BH₃⁶⁺ as an even chain: a lower bound from the local energy of a Jastrow function, built term by term from a shortlist

Two electrons move around these fixed nuclei, with positions (x, y, z) in bohr:
  1: charge 5 at (0, 0, −0.017)
  2: charge 1 at (0, 0, 0.343)
  3: charge 1 at (0, 0, 0.703)
  4: charge 1 at (0, 0, 1.063)
E is the ground-state energy. In atomic units, without the constant repulsion between the nuclei, H = −∇²/2 + V, where ∇ acts on the coordinates of both electrons, u is the distance between them, and V is 1/u plus the sum over electrons and nuclei of −(charge)/(distance). Write Δ for ∇².
A variational calculation with many Gaussians gives −32.161, a little above E (computed). The task is to prove a lower bound without a basis set.

Terms that are alike share a coefficient, and are written as sums:
  Σ is over all the nuclei
  Σ_A is over nucleus 1
  Σ_B is over nucleus 2
  Σ_C is over nucleus 3
  Σ_D is over nucleus 4
  Σ_K is over the pair (1, 2), 0.36 apart
  Σ_L is over the pair (2, 3), 0.36 apart
  Σ_M is over the pair (3, 4), 0.36 apart
Inside a sum, a is an electron's distance from the first nucleus and b from the second. So |∇a| = 1 and Δa = 2/a, and c = ∇a·∇b is the cosine of the angle between the directions to the two nuclei. Also r² = x² + y² + z². A term for one electron stands for its sum over both.
Terms for both electrons depend on u and, inside a sum, on the electrons' distances a₁ and a₂ from the nucleus, on Hylleraas's coordinates s = a₁ + a₂ and t = a₁ − a₂, and on the scalar product h of their positions measured from it. In those terms p = a₁a₂, and c is instead h/p, the cosine of the angle between the electrons. Then
  |∇s|² = 2, |∇t|² = 2, |∇u|² = 2, |∇h|² = (s² + t²)/2, ∇s·∇t = 0, ∇s·∇u = s(1 − c)/u, ∇s·∇h = sc, ∇t·∇u = t(1 + c)/u, ∇t·∇h = −tc, ∇u·∇h = −u, Δs = 2s/p, Δt = −2t/p, Δu = 4/u, Δh = 0.

The local energy of φ = exp(−S) is
  W = Hφ/φ = V + ΔS/2 − |∇S|²/2.
For any state ψ, integration by parts gives ⟨ψ|H − W|ψ⟩ = ∫|∇ψ − ψ∇φ/φ|²/2 ≥ 0, so E ≥ inf W (Barta's inequality). Here S must be finite inside the region. It may have cusps, but no kink across a surface, which would add a delta function to W. W is concave in the coefficients of S, so optimizing them is a convex problem with one constraint for each configuration, and only a few constraints are active. Adding a multiple of f to S changes W at the rate Δf/2 − ∇S·∇f. It can raise the best bound by at most its coefficient times the sum of these rates, weighted by the active constraints' Lagrange multipliers. Limits are for ε → 0⁺. Where W diverges, the constraint is that its leading coefficient is not negative, and the rates are those of that coefficient. The rates use the printed coefficients. Multipliers and optimized values are only computed. The multipliers add up to 1, apart from those where W diverges, and negligible ones are left out. “Proved” means that W ≥ the bound was verified for all configurations by interval arithmetic on boxes, with 1/r as a coordinate far away, and with each pole bounded through its coefficient. In six dimensions that is costly, so only the last S is proved. To keep it affordable, the optimization holds the coefficient of each pole at a nucleus above 0.06, and that of 1/u above 0.15. The proved bound is rounded down, and the gaps and the final percentage come from the printed energies.

Start with S = α Σ_A(a) + β Σ_B(a) + γ Σ_C(a) + δ Σ_D(a), a product of orbitals on all the nuclei. W's poles at the nuclei must not be negative, so α ≥ 5, β ≥ 1, γ ≥ 1 and δ ≥ 1. But far away all the ∇a are parallel, so |∇S|² tends to at least 128, and the best bound is only −64. S needs each cusp only near its own nucleus.

The first new term comes from a scan of logarithms and reciprocals of sums over the nuclei, with constants sized from the charges and the variational calculation. Every candidate in turn is added, with all the coefficients roughly optimized, and one is picked by how much of the gap to the computed E it closes, with a penalty for its length. The other candidates shown are sampled afterwards, favouring those that gain, but leaving out any that beat it or nearly tie.

Round 1. About 220 candidates are tried for a term ηf, including these:
  f = ln(Σ(exp(−5a))), for which, with m for the sum, ∇m = Σ((−5 exp(−5a))∇a), Δm = Σ((25 − 10/a) exp(−5a)) and Δf = Δm/m − |∇m|²/m².
  f = ln(Σ_A(exp(−6a)) + Σ_B(exp(−6a)) + 0.7 Σ_C(exp(−6a)) + Σ_D(exp(−6a))).
  f = ln(10 Σ_A(exp(−2.5a)) + Σ_B(exp(−2.5a)) + Σ_C(exp(−2.5a)) + Σ_D(exp(−2.5a))).
With all the coefficients optimized again:
  f | best η | bound
  ln(Σ(exp(−5a))) | −0.33 | −34.6
  ln(Σ_A(exp(−6a)) + Σ_B(exp(−6a)) + 0.7 Σ_C(exp(−6a)) + Σ_D(exp(−6a))) | −0.25 | −34.6
  ln(10 Σ_A(exp(−2.5a)) + Σ_B(exp(−2.5a)) + Σ_C(exp(−2.5a)) + Σ_D(exp(−2.5a))) | −2.3 | −33.9
Keep ln(10 Σ_A(exp(−2.5a)) + Σ_B(exp(−2.5a)) + Σ_C(exp(−2.5a)) + Σ_D(exp(−2.5a))), so that S = α Σ_A(a) + β Σ_B(a) + γ Σ_C(a) + δ Σ_D(a) + η ln(10 Σ_A(exp(−2.5a)) + Σ_B(exp(−2.5a)) + Σ_C(exp(−2.5a)) + Σ_D(exp(−2.5a))).
Refined further, the optimum has η ≈ −2.24, δ ≈ 0.476, γ ≈ −0.466, β ≈ 0.0664 and α ≈ −0.205, and before rounding gives inf W ≈ −33.92 (computed), which leaves a gap of 1.8 to the computed E.
At the optimum, the active constraints are:
  (1) electron 1 at (−0.2, 0, 0.21), 0.24 from nucleus 2; electron 2 at (0.31, 0, −0.16), 0.34 from nucleus 1; u ≈ 0.63: multiplier 1
  (2) electron 1 at (ε, 0, −0.017), on nucleus 1; electron 2 at (1.06, 0, 1.46), 1.1 from nucleus 4; u ≈ 1.8: εW → α − 2.35η − 5 (to three digits), multiplier 3.5
  (3) electron 1 at (ε, 0, 0.343), on nucleus 2; electron 2 at (0.09, 0, −0.26), 0.26 from nucleus 1; u ≈ 0.61: εW → β − 0.443η − 1 (to three digits), multiplier 0.4

Later terms often gain nothing until others are there, so a larger search, which is not shown, first makes a shortlist. From about 340 simple terms, sized in the same way, it adds many to S, picking each to reduce the mean square of W's shortfall below a goal near the computed E. It then drops the least useful of them until nine are left, and repeats the adding and dropping twice more.
The later rounds go back to the S of round 1, and only decide in what order to add these terms, and when to stop. Each optimizes roughly with every unused one, then fully with the three that look best, and keeps the best of those. Their pairs are tried too, and the best pair is kept instead if it does clearly better and none of the three gains much alone. Only then are the pairs shown, without near-ties. A few other terms are drawn at random for comparison. They are never kept, and are left out if they nearly tie with the best of the three, or beat it.

Round 2. The shortlist has nine candidates for a term ζf, and these look best:
  f = Σ_K(ab/(0.2 + a + b)), Δf = Σ_K(2a/(b(0.2 + a + b)) + 2b/(a(0.2 + a + b)) + 2c/(0.2 + a + b) − 2a(2 + c)/(0.2 + a + b)² − 2b(2 + c)/(0.2 + a + b)² + 4ab(1 + c)/(0.2 + a + b)³).
  f = ln(0.5 + u), Δf = 4/(u(0.5 + u)) − 2/(0.5 + u)².
  f = Σ_K(b/(0.05 + a)), Δf = Σ_K(2/(b(0.05 + a)) − 2b/(a(0.05 + a)²) − 2c/(0.05 + a)² + 2b/(0.05 + a)³).
Others, for comparison:
  f = Σ(h/(1 + s)), Δf = Σ(−2hs/(p(1 + s)²) − 2sc/(1 + s)² + 4h/(1 + s)³).
  f = Σ_B(u³/(0.2 + s)³), Δf = Σ_B(24u/(0.2 + s)³ − 18su(1 − c)/(0.2 + s)⁴ − 6su³/(p(0.2 + s)⁴) + 24u³/(0.2 + s)⁵).
  f = Σ_B(t²u/(1 + s)²), Δf = Σ_B(4t²(2 + c)/(u(1 + s)²) + 4u/(1 + s)² − 4t²u/(p(1 + s)²) + 4st²(c − 1)/(u(1 + s)³) − 4st²u/(p(1 + s)³) + 12t²u/(1 + s)⁴).
  f = Σ_D(1/(0.05 + a²)), Δf = Σ_D(8a²/(0.05 + a²)³ − 6/(0.05 + a²)²).
With all the coefficients optimized again:
  f | rates at (1), (2), (3) | weighted sum | best ζ | bound
  Σ_K(ab/(0.2 + a + b)) | −1.4, 0.64, 0.64 | 1.1 | 0.36 | −33.71
  ln(0.5 + u) | −6.5, 0, 0 | −6.5 | −0.10 | −33.40
  Σ_K(b/(0.05 + a)) | 20, −140, 2.4 | −470 | −0.00040 | −33.79
  Σ(h/(1 + s)) | 5.5, 0, 0 | 5.5 | 0.041 | −33.73
  Σ_B(u³/(0.2 + s)³) | −4.9, 0, −1.6 | −5.5 | −0.088 | −33.61
  Σ_B(t²u/(1 + s)²) | −0.49, 0, −0.40 | −0.65 | −0.059 | −33.90
  Σ_D(1/(0.05 + a²)) | 0.24, 0, 0 | 0.24 | no gain (meaning under about 1% of what is left to gain)
Keep ln(0.5 + u), so that S = α Σ_A(a) + β Σ_B(a) + γ Σ_C(a) + δ Σ_D(a) + η ln(10 Σ_A(exp(−2.5a)) + Σ_B(exp(−2.5a)) + Σ_C(exp(−2.5a)) + Σ_D(exp(−2.5a))) + ζ ln(0.5 + u).
Refined further, the optimum has ζ ≈ −0.103, η ≈ −2.17, δ ≈ 0.394, γ ≈ −0.438, β ≈ 0.0968 and α ≈ −0.0439, and before rounding gives inf W ≈ −33.4 (computed), which leaves a gap of 1.2.
At the optimum, the active constraints are:
  (1) electron 1 at (0.135, 0, 0.036), 0.15 from nucleus 1; electron 2 at (1.017, 0, 0.003), 1.0 from nucleus 1; u ≈ 0.88: multiplier 0.77
  (2) electron 1 at (−0.12, 0, 0.37), 0.12 from nucleus 2; electron 2 at (0.2, 0, 0.01), 0.20 from nucleus 1; u ≈ 0.48: multiplier 0.17
  (3) electron 1 at (0.08, 0, 0.42), 0.11 from nucleus 2; electron 2 at (0.12, 0, 0.02), 0.13 from nucleus 1; u ≈ 0.40: multiplier 0.06
  (4) electron 1 at (ε, 0, −0.017), on nucleus 1; electron 2 at (0.13, 0, 0.34), 0.13 from nucleus 2; u ≈ 0.38: εW → α − 2.35η − 5 (to three digits), multiplier 1.9

Round 3. The shortlist has eight candidates for a term κf, and these look best:
  f = Σ_A(t²/(0.3 + u)), Δf = Σ_A(4/(0.3 + u) − 4t²/(p(0.3 + u)) − 4t²(2 + c)/(u(0.3 + u)²) + 4t²/(0.3 + u)³).
  f = Σ_L(ln(0.02 + ab)), Δf = Σ_L(2a/(b(0.02 + ab)) + 2b/(a(0.02 + ab)) + 2c/(0.02 + ab) − a²/(0.02 + ab)² − b²/(0.02 + ab)² − 2abc/(0.02 + ab)²).
  f = z/(0.2 + r²), Δf = 8r²z/(0.2 + r²)³ − 10z/(0.2 + r²)².
Others, for comparison:
  f = 1/(0.02 + r²), Δf = 8r²/(0.02 + r²)³ − 6/(0.02 + r²)².
  f = Σ(u²/(0.2 + s + u)²), Δf = Σ(12/(0.2 + s + u)² − 8s(1 − c)/(0.2 + s + u)³ − 24u/(0.2 + s + u)³ − 4su²/(p(0.2 + s + u)³) + 12su(1 − c)/(0.2 + s + u)⁴ + 24u²/(0.2 + s + u)⁴).
With all the coefficients optimized again:
  f | rates at (1), (2), (3), (4) | weighted sum | best κ | bound
  Σ_A(t²/(0.3 + u)) | −9.9, 2.0, −2.6, −1.1 | −9.5 | −0.072 | −33.08
  Σ_L(ln(0.02 + ab)) | −3.3, 21, 27, 0 | 2.6 | 0.020 | −33.37
  z/(0.2 + r²) | −7.9, −12, −15, 0 | −9.0 | −0.016 | −33.34
  1/(0.02 + r²) | 240, 580, 11, 0 | 280 | no gain
  Σ(u²/(0.2 + s + u)²) | 2.05, −5.21, −0.303, −0.326 | 0.055 | no gain
Keep Σ_A(t²/(0.3 + u)), so that S = α Σ_A(a) + β Σ_B(a) + γ Σ_C(a) + δ Σ_D(a) + η ln(10 Σ_A(exp(−2.5a)) + Σ_B(exp(−2.5a)) + Σ_C(exp(−2.5a)) + Σ_D(exp(−2.5a))) + ζ ln(0.5 + u) + κ Σ_A(t²/(0.3 + u)).
Refined further, the optimum has κ ≈ −0.0719, ζ ≈ −0.162, η ≈ −2.32, δ ≈ 0.356, γ ≈ −0.318, β ≈ 0.0291 and α ≈ −0.403, and before rounding gives inf W ≈ −33.08 (computed), which leaves a gap of 0.92.
At the optimum, the active constraints are:
  (1) electron 1 at (0.14, 0, 0.32), 0.14 from nucleus 2; electron 2 at (0.18, 0, −0.03), 0.18 from nucleus 1; u ≈ 0.35: multiplier 0.33
  (2) electron 1 at (0.18, 0, 0.04), 0.19 from nucleus 1; electron 2 at (0.74, 0, −0.03), 0.74 from nucleus 1; u ≈ 0.56: multiplier 0.27
  (3) electron 1 at (−0.25, 0, 0.06), 0.26 from nucleus 1; electron 2 at (1/ε, 0, −0.2/ε), far away: multiplier 0.23
  (4) electron 1 at (−0.27, 0, 0.13), 0.31 from nucleus 1; electron 2 at (0.27, 0, 0.13), 0.31 from nucleus 1; u ≈ 0.54: multiplier 0.17
  (5) electron 1 at (ε, 0, 0.343), on nucleus 2; electron 2 at (0.14, 0, −0.2), 0.23 from nucleus 1; u ≈ 0.56: εW → β − 0.443η − 1 (to three digits), multiplier 0.12
  (6) electron 1 at (ε², 0, −0.017), on nucleus 1; electron 2 at (0.6ε, 0, −0.017 − 0.8ε), on nucleus 1; u → 0: ε²W → α − 2.35η − 5 (to three digits), multiplier 3.1

Round 4. The shortlist has seven candidates for a term νf, and these look best:
  f = Σ_L((a − b)³), Δf = Σ_L(−6a²/b + 30a + 6b²/a − 30b − 12ac + 12bc).
  f = Σ_K(b/(0.05 + a)).
  f = Σ_K(ab/(0.2 + a + b)).
Others, for comparison:
  f = Σ_C(√(0.05 + a²)), Δf = Σ_C(3/√(0.05 + a²) − a²/((0.05 + a²)√(0.05 + a²))).
  f = Σ_M(1/(0.02 + ab)), Δf = Σ_M(−2a/(b(0.02 + ab)²) − 2b/(a(0.02 + ab)²) − 2c/(0.02 + ab)² + 2a²/(0.02 + ab)³ + 2b²/(0.02 + ab)³ + 4abc/(0.02 + ab)³).
  f = Σ_C(a²/(0.2 + a)), Δf = Σ_C(6/(0.2 + a) − 6a/(0.2 + a)² + 2a²/(0.2 + a)³).
  f = Σ_D(ln(0.2 + a²)), Δf = Σ_D(6/(0.2 + a²) − 4a²/(0.2 + a²)²).
With all the coefficients optimized again:
  f | rates at (1), (2), (3), (4), (5), (6) | weighted sum | best ν | bound
  Σ_L((a − b)³) | −0.63, −0.19, −0.26, −0.71, 0.39, 0 | −0.39 | −0.38 | −33.00
  Σ_K(b/(0.05 + a)) | 33, 25, 13, 19, 2.4, −140 | −410 | −0.00045 | −32.98
  Σ_K(ab/(0.2 + a + b)) | 1.2, −2.1, −3.4, −1.1, 0.64, 0.64 | 0.92 | 0.66 | −32.78
  Σ_C(√(0.05 + a²)) | 3.48, −1.92, −4.94, 2.29, 0, 0 | −0.12 | no gain
  Σ_M(1/(0.02 + ab)) | −8.8, 7.5, 4.1, 5.5, 0, 0 | 1.0 | no gain
  Σ_C(a²/(0.2 + a)) | 3.46, −1.92, −4.95, 2.26, 0, 0 | −0.13 | no gain
  Σ_D(ln(0.2 + a²)) | 5.0, −2.8, 0.39, 3.3, 0, 0 | 1.5 | 0.022 | −33.07
Keep Σ_K(ab/(0.2 + a + b)), so that S = α Σ_A(a) + β Σ_B(a) + γ Σ_C(a) + δ Σ_D(a) + η ln(10 Σ_A(exp(−2.5a)) + Σ_B(exp(−2.5a)) + Σ_C(exp(−2.5a)) + Σ_D(exp(−2.5a))) + ζ ln(0.5 + u) + κ Σ_A(t²/(0.3 + u)) + ν Σ_K(ab/(0.2 + a + b)).
Refined further, the optimum has ν ≈ 0.664, κ ≈ −0.139, ζ ≈ −0.189, η ≈ −1.36, δ ≈ 0.00831, γ ≈ 0.17, β ≈ 0.0302 and α ≈ 1.45, and before rounding gives inf W ≈ −32.78 (computed), which leaves a gap of 0.62.
At the optimum, the active constraints are:
  (1) electron 1 at (0.147, 0.001, −0.072), 0.16 from nucleus 1; electron 2 at (0.306, 0, 0.308), 0.31 from nucleus 2; u ≈ 0.41: multiplier 0.79
  (2) electron 1 at (0.04, 0, −0.17), 0.16 from nucleus 1; electron 2 at (0.01, 0, 0.15), 0.17 from nucleus 1; u ≈ 0.32: multiplier 0.17
  (3) electron 1 at (0, 0, −0.12), 0.10 from nucleus 1; electron 2 at (0, 0, −0.32), 0.30 from nucleus 1; u ≈ 0.20: multiplier 0.04
  (4) electron 1 at (ε, 0, 0.343), on nucleus 2; electron 2 at (0.14, 0, −0.2), 0.23 from nucleus 1; u ≈ 0.56: εW → β − 0.443η + 0.643ν − 1 (to three digits), multiplier 0.34

Round 5. The shortlist has six candidates for a term τf, and these look best:
  f = z/(0.2 + r²).
  f = ln(Σ(1/(0.3 + a²))), for which, with m for the sum, ∇m = Σ((−2a/(0.3 + a²)²)∇a), Δm = Σ(8a²/(0.3 + a²)³ − 6/(0.3 + a²)²) and Δf = Δm/m − |∇m|²/m².
  f = Σ_A(t⁴/(0.2 + s)⁴), Δf = Σ_A(24t²/(0.2 + s)⁴ − 8t⁴/(p(0.2 + s)⁴) − 8st⁴/(p(0.2 + s)⁵) + 40t⁴/(0.2 + s)⁶).
Others, for comparison:
  f = z²/(0.02 + r²)², Δf = 2/(0.02 + r²)² − 28z²/(0.02 + r²)³ + 24r²z²/(0.02 + r²)⁴.
  f = Σ(h/(0.2 + s)), Δf = Σ(−2hs/(p(0.2 + s)²) − 2sc/(0.2 + s)² + 4h/(0.2 + s)³).
With all the coefficients optimized again:
  f | rates at (1), (2), (3), (4) | weighted sum | best τ | bound
  z/(0.2 + r²) | 8.3, 3.7, 54, 0 | 9.3 | 0.013 | −32.72
  ln(Σ(1/(0.3 + a²))) | −0.085, −6.5, 5.0, 0 | −0.97 | −0.077 | −32.73
  Σ_A(t⁴/(0.2 + s)⁴) | 2.3, 0.013, 2.7, 0 | 1.9 | 0.048 | −32.70
  z²/(0.02 + r²)² | 170, −2600, −2500, 0 | −410 | −0.000080 | −32.77
  Σ(h/(0.2 + s)) | −4.8, 2.5, −15, 0 | −4.0 | −0.011 | −32.76
Keep Σ_A(t⁴/(0.2 + s)⁴), so that S = α Σ_A(a) + β Σ_B(a) + γ Σ_C(a) + δ Σ_D(a) + η ln(10 Σ_A(exp(−2.5a)) + Σ_B(exp(−2.5a)) + Σ_C(exp(−2.5a)) + Σ_D(exp(−2.5a))) + ζ ln(0.5 + u) + κ Σ_A(t²/(0.3 + u)) + ν Σ_K(ab/(0.2 + a + b)) + τ Σ_A(t⁴/(0.2 + s)⁴).
Refined further, the optimum has τ ≈ 0.0476, ν ≈ 0.67, κ ≈ −0.133, ζ ≈ −0.192, η ≈ −1.32, δ ≈ −0.0179, γ ≈ 0.189, β ≈ 0.0428 and α ≈ 1.53, and before rounding gives inf W ≈ −32.7 (computed), which leaves a gap of 0.54.
At the optimum, the active constraints are:
  (1) electron 1 at (0.162, 0, −0.054), 0.17 from nucleus 1; electron 2 at (0.296, 0, 0.335), 0.30 from nucleus 2; u ≈ 0.41: multiplier 0.7
  (2) electron 1 at (0.1, 0, −0.14), 0.16 from nucleus 1; electron 2 at (0.04, 0, 0.14), 0.16 from nucleus 1; u ≈ 0.29: multiplier 0.22
  (3) electron 1 at (0, 0, −0.25), 0.23 from nucleus 1; electron 2 at (0, 0, 1/ε), far away: multiplier 0.06
  (4) electron 1 at (0, 0, −0.12), 0.10 from nucleus 1; electron 2 at (0, 0, −0.31), 0.29 from nucleus 1; u ≈ 0.19: multiplier 0.02
  (5) electron 1 at (ε, 0, −0.017), on nucleus 1; electron 2 at (0.41, 0, 0.12), 0.43 from nucleus 1; u ≈ 0.43: εW → α − 2.35η − 1.18κ + 0.643ν − 3.4τ − 5 (to three digits), multiplier 0.47
  (6) electron 1 at (ε, 0, 0.343), on nucleus 2; electron 2 at (0.14, 0, −0.2), 0.23 from nucleus 1; u ≈ 0.56: εW → β − 0.443η + 0.643ν − 1 (to three digits), multiplier 0.32

Round 6. The shortlist has five candidates for a term ξf, and these look best:
  f = z/(0.2 + r²).
  f = ln(Σ(1/(0.3 + a²))).
  f = Σ_K(b/(0.05 + a)).
Another, for comparison:
  f = z/(0.05 + r²), Δf = 8r²z/(0.05 + r²)³ − 10z/(0.05 + r²)².
With all the coefficients optimized again:
  f | rates at (1), (2), (3), (4), (5), (6) | weighted sum | best ξ | bound
  z/(0.2 + r²) | 4.4, −0.94, 26, 55, 0, 0 | 5.5 | 0.012 | −32.66
  ln(Σ(1/(0.3 + a²))) | −0.60, −6.7, 3.9, 4.9, 0, 0 | −1.6 | −0.060 | −32.65
  Σ_K(b/(0.05 + a)) | 21, 76, 10, −8.3, −140, 2.4 | −33 | −0.0010 | −32.67
  z/(0.05 + r²) | 34, −35, 49, 190, 0, 0 | 23 | 0.0014 | −32.68
Some pairs, as ξf + θg:
  f | g | best ξ, θ | bound
  z/(0.2 + r²) | Σ_K(b/(0.05 + a)) | 0.016, −0.00090 | −32.60
  ln(Σ(1/(0.3 + a²))) | z/(0.2 + r²) | −0.041, 0.012 | −32.61
  ln(Σ(1/(0.3 + a²))) | Σ_K(b/(0.05 + a)) | −0.14, −0.00094 | −32.58
Keep ln(Σ(1/(0.3 + a²))) and Σ_K(b/(0.05 + a)), so that S = α Σ_A(a) + β Σ_B(a) + γ Σ_C(a) + δ Σ_D(a) + η ln(10 Σ_A(exp(−2.5a)) + Σ_B(exp(−2.5a)) + Σ_C(exp(−2.5a)) + Σ_D(exp(−2.5a))) + ζ ln(0.5 + u) + κ Σ_A(t²/(0.3 + u)) + ν Σ_K(ab/(0.2 + a + b)) + τ Σ_A(t⁴/(0.2 + s)⁴) + ξ ln(Σ(1/(0.3 + a²))) + θ Σ_K(b/(0.05 + a)).
Refined further, the optimum has θ ≈ −0.000954, ξ ≈ −0.133, τ ≈ 0.0599, ν ≈ 0.54, κ ≈ −0.146, ζ ≈ −0.177, η ≈ −1.53, δ ≈ 0.0643, γ ≈ −0.0427, β ≈ 0.0372 and α ≈ 1.02, and before rounding gives inf W ≈ −32.58 (computed), which leaves a gap of 0.42.
At the optimum, the active constraints with the largest multipliers, apart from those where W diverges, are:
  (1) electron 1 at (0.165, 0, −0.085), 0.18 from nucleus 1; electron 2 at (0.355, 0, 0.262), 0.36 from nucleus 2; u ≈ 0.40: multiplier 0.7
  (2) electron 1 at (0.11, 0, −0.08), 0.13 from nucleus 1; electron 2 at (0.01, 0, 0.12), 0.14 from nucleus 1; u ≈ 0.22: multiplier 0.18
  (3) electron 1 at (−0.36, 0, 0.06), 0.37 from nucleus 1; electron 2 at (0.36, 0, 0.06), 0.37 from nucleus 1; u ≈ 0.72: multiplier 0.1
  (4) electron 1 at (0.01, 0, 0.016), 0.034 from nucleus 1; electron 2 at (0.478, 0, 0.283), 0.48 from nucleus 2; u ≈ 0.54: multiplier 0.02

Round 7. The shortlist has three candidates for a term ωf:
  f = Σ_L(ln(0.02 + ab)).
  f = z/(0.2 + r²).
  f = Σ_L((a − b)³).
Others, for comparison:
  f = Σ(ln(0.2 + s)), Δf = Σ(2s/(p(0.2 + s)) − 2/(0.2 + s)²).
  f = ln(Σ_A(exp(−4a)) + 5 Σ_B(exp(−4a)) + Σ_C(exp(−4a)) + Σ_D(exp(−4a))).
  f = Σ_B(ln(0.02 + a²)), Δf = Σ_B(6/(0.02 + a²) − 4a²/(0.02 + a²)²).
  f = Σ_B(u/(0.2 + s)), Δf = Σ_B(4/(u(0.2 + s)) − 2s(1 − c)/(u(0.2 + s)²) − 2su/(p(0.2 + s)²) + 4u/(0.2 + s)³).
With all the coefficients optimized again:
  f | best ω | bound
  Σ_L(ln(0.02 + ab)) | 0.0037 | −32.56
  z/(0.2 + r²) | 0.022 | −32.50
  Σ_L((a − b)³) | 0.072 | −32.58
  Σ(ln(0.2 + s)) | no gain
  ln(Σ_A(exp(−4a)) + 5 Σ_B(exp(−4a)) + Σ_C(exp(−4a)) + Σ_D(exp(−4a))) | no gain
  Σ_B(ln(0.02 + a²)) | −0.0030 | −32.56
  Σ_B(u/(0.2 + s)) | 0.040 | −32.56
Keep z/(0.2 + r²), so that S = α Σ_A(a) + β Σ_B(a) + γ Σ_C(a) + δ Σ_D(a) + η ln(10 Σ_A(exp(−2.5a)) + Σ_B(exp(−2.5a)) + Σ_C(exp(−2.5a)) + Σ_D(exp(−2.5a))) + ζ ln(0.5 + u) + κ Σ_A(t²/(0.3 + u)) + ν Σ_K(ab/(0.2 + a + b)) + τ Σ_A(t⁴/(0.2 + s)⁴) + ξ ln(Σ(1/(0.3 + a²))) + θ Σ_K(b/(0.05 + a)) + ωz/(0.2 + r²).
Refined further, the optimum has ω ≈ 0.0219, θ ≈ −0.000951, ξ ≈ −0.0636, τ ≈ 0.0586, ν ≈ 0.563, κ ≈ −0.147, ζ ≈ −0.18, η ≈ −1.32, δ ≈ 0.0465, γ ≈ 0.11, β ≈ 0.116 and α ≈ 1.49, and before rounding gives inf W ≈ −32.5 (computed), which leaves a gap of 0.34.
At the optimum, the active constraints with the largest multipliers, apart from those where W diverges, are:
  (1) electron 1 at (0.16, 0, −0.05), 0.16 from nucleus 1; electron 2 at (0.36, 0, 0.28), 0.37 from nucleus 2; u ≈ 0.39: multiplier 0.55
  (2) electron 1 at (0.38, 0, 0.01), 0.38 from nucleus 1; electron 2 at (−0.38, 0, 0.01), 0.38 from nucleus 1; u ≈ 0.76: multiplier 0.17
  (3) electron 1 at (0.12, 0, 0.04), 0.13 from nucleus 1; electron 2 at (−0.11, 0.04, 0.04), 0.13 from nucleus 1; u ≈ 0.23: multiplier 0.11
  (4) electron 1 at (0.11, 0, −0.04), 0.11 from nucleus 1; electron 2 at (−0.01, 0, 0.1), 0.12 from nucleus 1; u ≈ 0.18: multiplier 0.1

Round 8. The shortlist has two candidates for a term σf:
  f = Σ_L((a − b)³).
  f = Σ_L(ln(0.02 + ab)).
Others, for comparison:
  f = ln(1.5 Σ_A(exp(−4a)) + Σ_B(exp(−4a)) + Σ_C(exp(−4a)) + Σ_D(exp(−4a))).
  f = ln(Σ_A(exp(−4a)) + 1.5 Σ_B(exp(−4a)) + Σ_C(exp(−4a)) + Σ_D(exp(−4a))).
  f = Σ_L(b/(0.2 + a)), Δf = Σ_L(2/(b(0.2 + a)) − 2b/(a(0.2 + a)²) − 2c/(0.2 + a)² + 2b/(0.2 + a)³).
With all the coefficients optimized again:
  f | best σ | bound
  Σ_L((a − b)³) | 0.070 | −32.496
  Σ_L(ln(0.02 + ab)) | 0.0037 | −32.478
  ln(1.5 Σ_A(exp(−4a)) + Σ_B(exp(−4a)) + Σ_C(exp(−4a)) + Σ_D(exp(−4a))) | 0.050 | −32.492
  ln(Σ_A(exp(−4a)) + 1.5 Σ_B(exp(−4a)) + Σ_C(exp(−4a)) + Σ_D(exp(−4a))) | 0.032 | −32.492
  Σ_L(b/(0.2 + a)) | −0.0035 | −32.485
One pair, as σf + λg:
  f | g | best σ, λ | bound
  Σ_L(ln(0.02 + ab)) | Σ_L((a − b)³) | 0.0073, −0.20 | −32.45
Keep Σ_L(ln(0.02 + ab)) and Σ_L((a − b)³), so that S = α Σ_A(a) + β Σ_B(a) + γ Σ_C(a) + δ Σ_D(a) + η ln(10 Σ_A(exp(−2.5a)) + Σ_B(exp(−2.5a)) + Σ_C(exp(−2.5a)) + Σ_D(exp(−2.5a))) + ζ ln(0.5 + u) + κ Σ_A(t²/(0.3 + u)) + ν Σ_K(ab/(0.2 + a + b)) + τ Σ_A(t⁴/(0.2 + s)⁴) + ξ ln(Σ(1/(0.3 + a²))) + θ Σ_K(b/(0.05 + a)) + ωz/(0.2 + r²) + σ Σ_L(ln(0.02 + ab)) + λ Σ_L((a − b)³).
Refined further, the optimum has λ ≈ −0.206, σ ≈ 0.00749, ω ≈ 0.0245, θ ≈ −0.000918, ξ ≈ −0.0863, τ ≈ 0.0516, ν ≈ 0.48, κ ≈ −0.148, ζ ≈ −0.18, η ≈ −1.27, δ ≈ 0.161, γ ≈ −0.0547, β ≈ 0.136 and α ≈ 1.63, and before rounding gives inf W ≈ −32.454 (computed), which leaves a gap of 0.29.

With the coefficients rounded one at a time, optimizing the rest again, and with room left for the interval arithmetic,
  S = 1.628 Σ_A(a) + 0.13 Σ_B(a) − 0.055 Σ_C(a) + 0.16 Σ_D(a) − 1.27 ln(10 Σ_A(exp(−2.5a)) + Σ_B(exp(−2.5a)) + Σ_C(exp(−2.5a)) + Σ_D(exp(−2.5a))) − 0.18 ln(0.5 + u) − 0.146 Σ_A(t²/(0.3 + u)) + 0.5 Σ_K(ab/(0.2 + a + b)) + 0.05 Σ_A(t⁴/(0.2 + s)⁴) − 0.09 ln(Σ(1/(0.3 + a²))) − 0.0009 Σ_K(b/(0.05 + a)) + 0.023z/(0.2 + r²) + 0.007 Σ_L(ln(0.02 + ab)) − 0.2 Σ_L((a − b)³)
is proved to give E ≥ −32.49. Without the electrons' repulsion the energy would be −35.19 (computed), so the bound recovers about 89% of what the repulsion adds.